Delsarte–Yudin bounds for 62 particles on the sphere S² with the Riesz repulsion 1/r⁴

N = 62 classical particles lie on the unit sphere in ℝ³, and r is the chord between two. The energy E sums 1/r⁴ over all 1891 pairs, and E₀ is its minimum.

Bounds are rounded outwards (lower ones down, upper ones up). Gaps come from the printed bounds.

With t = x·y = 1 − r²/2, a pair has f(t) = 1/(2 − 2t)². The zonal polynomials of S² are P₁ = t, P₂ = (3t² − 1)/2, P₃ = (5t³ − 3t)/2, P₄ = (35t⁴ − 30t² + 3)/8, P₅ = (63t⁵ − 70t³ + 15t)/8, P₆ = (231t⁶ − 315t⁴ + 105t² − 5)/16, … By the addition theorem, each structure factor S_k = 1 + (1/31) Σ_pairs P_k(t) is a sum of squares. For h = Σ c_k P_k,
E = 1922 c₀ − 31 h(1) + Σ_pairs (f − h) + 31 Σ_(k≥1) c_k S_k,
so E₀ ≥ 1922 c₀ − 31 h(1) if h ≤ f and c₁, c₂, … ≥ 0.

Where should h touch f? The uniform moments are ⟨t^j⟩ = 0, 1/3, 0, 1/5, 0, 1/7, 0, 1/9, 0, … If S₁ to S_m vanished, a particle's 61 partners would have Σ t^j = 62⟨t^j⟩ − 1 = −1, 59/3, −1, 57/5, −1, 55/7, −1, 53/9, −1, … up to j = m. Rule m, the Gauss or Radau quadrature for these sums, puts w partners at each root t of a polynomial. As f's derivatives are nonnegative, its Hermite interpolant there is an h ≤ f. Each has c_k ≥ 0, and proves E₀ ≥ 31 Σ w f. The last column is the rule's own 1 + Σ w P_(m+1)(t), which no real configuration can make negative. The table skips some m, and its entries are calculated from the unrounded t and w.
m | polynomial | t (w) | f(t) | lower bound | S_(m+1)
1 | 61t + 1 | −0.016 (61) | 0.2420 | 457 | −29
2 | (t + 1)(45t − 14) | −1 (15.24), 0.311 (45.76) | 0.06250, 0.5268 | 776 | −32
3 | 87t² + 3t − 28 | −0.585 (30.45), 0.550 (30.55) | 0.09954, 1.236 | 1264 | −22
4 | (t + 1)(70t² − 25t − 14) | −1 (6.76), −0.303 (31.19), 0.660 (23.04) | 0.06250, 0.1473, 2.164 | 1701 | −23
5 | 265t³ + 15t² − 153t − 3 | −0.779 (16.88), −0.020 (27.03), 0.742 (17.09) | 0.07899, 0.2405, 3.757 | 2233 | −18
7 | 805t⁴ + 70t³ − 660t² − 30t + 63 | −0.864 (10.53), −0.355 (19.75), 0.309 (19.79), 0.823 (10.93) | 0.07192, 0.1361, 0.5241, 8.023 | 3146 | −15
10 | (t + 1)(1848t⁵ − 525t⁴ − 1680t³ + 350t² + 280t − 25) | −1 (1.66), −0.810 (9.54), −0.413 (14.51), 0.084 (15.62), 0.551 (12.7), 0.872 (6.96) | 0.06250, 0.07629, 0.1252, 0.2980, 1.240, 15.37 | 4032 | −11
12 | (t + 1)(2145t⁶ − 297t⁵ − 2475t⁴ + 270t³ + 675t² − 45t − 25) | −1 (1.17), −0.864 (6.9), −0.570 (11.03), −0.176 (13.06), 0.246 (12.69), 0.619 (10.12), 0.883 (6.03) | 0.06250, 0.07193, 0.1014, 0.1809, 0.4401, 1.726, 18.22 | 4245 | −4.7
13 | degree 7 | −0.957 (3.41), −0.779 (7.51), −0.483 (10.59), −0.112 (12.12), 0.279 (11.81), 0.630 (9.64), 0.884 (5.91) | 0.06529, 0.07902, 0.1136, 0.2021, 0.4808, 1.823, 18.58 | 4266.2 | 2.2
At m = 14, the rule has a root outside (−1, 1). Rule 13 has S₁₅ = 14, S₁₆ = −1.1, S₁₇ = −5.3, S₁₈ = 1.6, S₁₉ = −0.94.

For an explicit h of degree 5, round the nodes to −0.8, −0.8, 0, 0, 0.7, 0.7 (doubled where h is tangent). Calculated unrounded and shown to 5 decimals, f's divided differences are
order 0: 0.07716, 0.07716, 0.25, 0.25, 2.77778, 2.77778
order 1: 0.08573, 0.21605, 0.5, 3.61111, 18.51852
order 2: 0.16289, 0.35494, 4.44444, 21.2963
order 3: 0.24005, 2.72634, 24.07407
order 4: 1.65752, 14.23182
order 5: 8.38287
h = 0.07716 + 0.08573(t + 0.8) + 0.16289(t + 0.8)² + 0.24005(t + 0.8)²t + 1.65752(t + 0.8)²t² + 8.38287(t + 0.8)²t²(t − 0.7)
= 0.25 + 0.5t − 2.14773t² − 1.13169t³ + 9.2021t⁴ + 8.38287t⁵
= 1.37451 + 3.41365 P₁ + 3.82653 P₂ + 3.27304 P₃ + 2.10334 P₄ + 1.06449 P₅.
Here f − h = (t + 0.8)²t²(t − 0.7)² f⁽⁶⁾(ξ)/720 ≥ 0, h(1) = 15.05556 and E₀ ≥ 2175.

Rule 13 violates S₁₆ ≥ 0. Linear programs go further, with h ≤ f proved in interval arithmetic.
degree | k > 13 held at S_k ≈ 0 | nearest shells t (w) with w ≥ 0.01, uncertified | lower bound | next S_k ≤ −0.002 (k ≤ 36) | seconds
16 | 16 | 0.28 (11.79), 0.63 (9.63), 0.884 (5.91) | 4266.5 | S₁₇ = −6.3 | 0.07
17 | 16, 17 | 0.291 (11.28), 0.632 (9.51), 0.884 (5.89) | 4269.4 | S₁₈ = −4.2 | 0.1
18 | 16, 17, 18 | 0.304 (10.47), 0.634 (9.39), 0.884 (5.88) | 4271.6 | S₁₉ = −7.1 | 0.08
19 | 16, 17, 18, 19 | 0.352 (7.11), 0.638 (9.07), 0.885 (5.85) | 4275.4 | S₂₀ = −5.9 | 0.1
36 | 16, 17, 18, 19, 20, 21, 22, 23, 24, 27, 28, 31, 32, 33, 34, 35, 36 | 0.57 (5.3), 0.673 (5.1), 0.885 (5.75) | 4286.9 | – | 0.2

The best of 1000 numerical descents has, numerically, the point group D5, 7 kinds of site and the Delaunay coordinations 5 (×12), 6 (×50), with t from −1 to 0.899. Its verified energy gives 4286.9 ≤ E₀ ≤ 4345.8. Relative to the upper bound, the gap is 89% at degree 1, 82% at 2, 71% at 3, 61% at 4, 49% at 5, 28% at 7, 7.2% at 10, 2.3% at 12, 1.8% at 13, 1.8% at 16, 1.8% at 17, 1.7% at 18, 1.6% at 19 and 1.4% at 36.

Of the remaining gap of 58.9, Σ (f − h) supplies 54.0% (all shares are uncertified, and from unrounded values). Here the trial's pairs are assigned to the relaxed optimum's nearest shell in t, for the first 7 of 16:
r | partners, relaxed | partners, trial | share of gap
0.479 | 5.75 | 5.81 | 50.7%
0.809 | 5.10 | 4.84 | 2.6%
0.928 | 5.30 | 5.81 | 0.5%
1.188 | 8.50 | 7.74 | 0.2%
1.319 | 4.48 | 5 | under 0.1%
1.459 | 1.69 | 2.9 | under 0.1%
1.517 | 7.88 | 4.84 | under 0.1%
The S_k supply 46.0%, with 24.1% from those that the next table leaves out. Forbidding P_k at degree 36 adds the last column to the relative gap. A 0 means zero within the solvers' tolerance.
k | c_k | relaxed S_k | trial S_k | share of gap | loss
1 | 12.1 | 0 | 0 | 0% | 94%
2 | 17.0 | 0 | 0.00056 | 0.5% | 85%
11 | 2.03 | 0 | 0.032 | 3.4% | 5.0%
12 | 0.868 | 0 | 0.020 | 0.9% | 1.9%
13 | 0.238 | 0 | 0.57 | 7.2% | 0.39%
14 | 0 | 6.2 | 7.6 | 0% | 0
15 | 0 | 6.3 | 1.7 | 0% | 0
16 | 0.102 | 0 | 1.8 | 9.9% | 0.13%

No slack term can exceed the gap, so a ground state has every r ≥ 0.29 (by interval bounds on the last f − h; the trial's least is 0.450) and S₁ ≤ 58.9/(31c₁) ≤ 0.16, or |Σx| ≤ 3.2.